Lattice gas on a chain with the infinite-range repulsion 81(2/3)ʳ, altered at short range

Each site of an infinite chain holds at most one classical particle, and every pair at distance r costs V(r) = 81(2/3)ʳ, except that V(1) = 16, V(2) = 16 and V(3) = 16. Bound the least energy per site, E₀, over all configurations of density θ = 2/7, 5/9, 5/8 or 7/10.

Bounds, including those on the terms of a sum, are rounded outwards (lower ones down, upper ones up). Gaps come from the printed bounds.

Number the particles along the chain. The distance from one to its k-th successor is an integer with mean k/θ. If a potential U is convex, Jensen's inequality says that it costs least when that distance takes only the two nearest integers. Summing over k gives Hubbard's lower bound.

Here V = 16, 16, 16, 16, 32/3, 64/9, … is not convex, as its second difference is −16/3 at r = 4. The greatest convex U below V differs from it in U(2) = 1144/81, U(3) = 992/81, U(4) = 280/27, U(5) = 688/81 and U(6) = 536/81.

Another bound treats distances below R exactly, by a linear program over the frequencies of R-site windows. The positive tail can be dropped, or kept as a convex potential by extending it linearly inwards. For R = 4 the extension is 32, 80/3 and 64/3 at r = 1, 2 and 3, which leaves −16, −32/3 and −16/3 for the windows. Hubbard's bound on the convex part is then added to theirs.

At θ = 2/7, k = 1 to 2 cost at least (U(3) + U(4))/2 ≥ 11.3086 and U(7) ≥ 4.7407 per particle. Each further 2 in k adds 7 to the distances, and all those terms add at least 1.5380. The sum, times θ, gives E₀ ≥ 5.0249. The most even pattern, 1001000 repeated, has E ≤ 6.3654. Repeating 1100000 does better, with E ≤ 5.2831. So Hubbard's bound leaves a gap of 4.9% of that energy. The table gives the lower bounds from windows, with their gaps.

R | tail dropped | tail kept
4 | 0.7619 (86%) | −2.0156 (138%)
6 | 2.2857 (57%) | 4.8979 (7.3%)
8 | 3.9929 (24%) | 5.0955 (3.6%)
10 | 4.9904 (5.5%) | 5.2125 (1.3%)

So 5.2125 ≤ E₀ ≤ 5.2831.

At θ = 5/9, k = 1 to 5 cost at least (U(1) + 4U(2))/5 ≥ 14.4987, (2U(3) + 3U(4))/5 ≥ 11.1209, (3U(5) + 2U(6))/5 ≥ 7.7432, (4U(7) + U(8))/5 ≥ 4.4246 and U(9) ≥ 2.1069 per particle. Each further 5 in k adds 9 to the distances, and all those terms add at least 1.9917. The sum, times θ, gives E₀ ≥ 23.270. The most even pattern, 110101010 repeated, has E ≤ 27.649. Repeating 111110000 does better, with E ≤ 26.035. So Hubbard's bound leaves a gap of 11%.

R | tail dropped | tail kept
4 | 10.666 (59%) | 17.574 (32%)
6 | 17.777 (32%) | 25.541 (1.9%)
8 | 22.123 (15%) | 25.673 (1.4%)
10 | 24.698 (5.1%) | 25.805 (0.88%)

So 25.805 ≤ E₀ ≤ 26.035.

At θ = 5/8, k = 1 to 5 cost at least (2U(1) + 3U(2))/5 ≥ 14.8740, (4U(3) + U(4))/5 ≥ 11.8716, (U(4) + 4U(5))/5 ≥ 8.8691, (3U(6) + 2U(7))/5 ≥ 5.8666 and U(8) ≥ 3.1604 per particle. Each further 5 in k adds 8 to the distances, and all those terms add at least 3.5184. The sum, times θ, gives E₀ ≥ 30.100. The most even pattern, 11011010 repeated, has E ≤ 35.360. Repeating 11111000 does better, with E ≤ 34.123. So Hubbard's bound leaves a gap of 12%.

R | tail dropped | tail kept
4 | 14.666 (57%) | 26.026 (24%)
6 | 24.666 (28%) | 33.878 (0.72%)
8 | 29.703 (13%) | 33.878 (0.72%)
10 | 32.732 (4.1%) | 33.936 (0.55%)

So 33.936 ≤ E₀ ≤ 34.123.

At θ = 7/10, k = 1 to 7 cost at least (4U(1) + 3U(2))/7 ≥ 15.1957, (U(2) + 6U(3))/7 ≥ 12.5149, (5U(4) + 2U(5))/7 ≥ 9.8342, (2U(5) + 5U(6))/7 ≥ 7.1534, (6U(7) + U(8))/7 ≥ 4.5149, (3U(8) + 4U(9))/7 ≥ 2.5584 and U(10) ≥ 1.4046 per particle. Each further 7 in k adds 10 to the distances, and all those terms add at least 1.8191. The sum, times θ, gives E₀ ≥ 38.496. The most even pattern, 1110110110 repeated, has E ≤ 45.431. Domains that repeat 111111000 on 3/10 and 1111100 on 7/10 of the chain do better, with E ≤ 44.422. So Hubbard's bound leaves a gap of 13%.

R | tail dropped | tail kept
4 | 20.266 (54%) | 36.896 (17%)
6 | 32.746 (26%) | 44.008 (0.93%)
8 | 39.160 (12%) | 44.174 (0.56%)
10 | 42.251 (4.9%) | 44.304 (0.27%)

So 44.304 ≤ E₀ ≤ 44.422.

The linear programs took 0.7 s.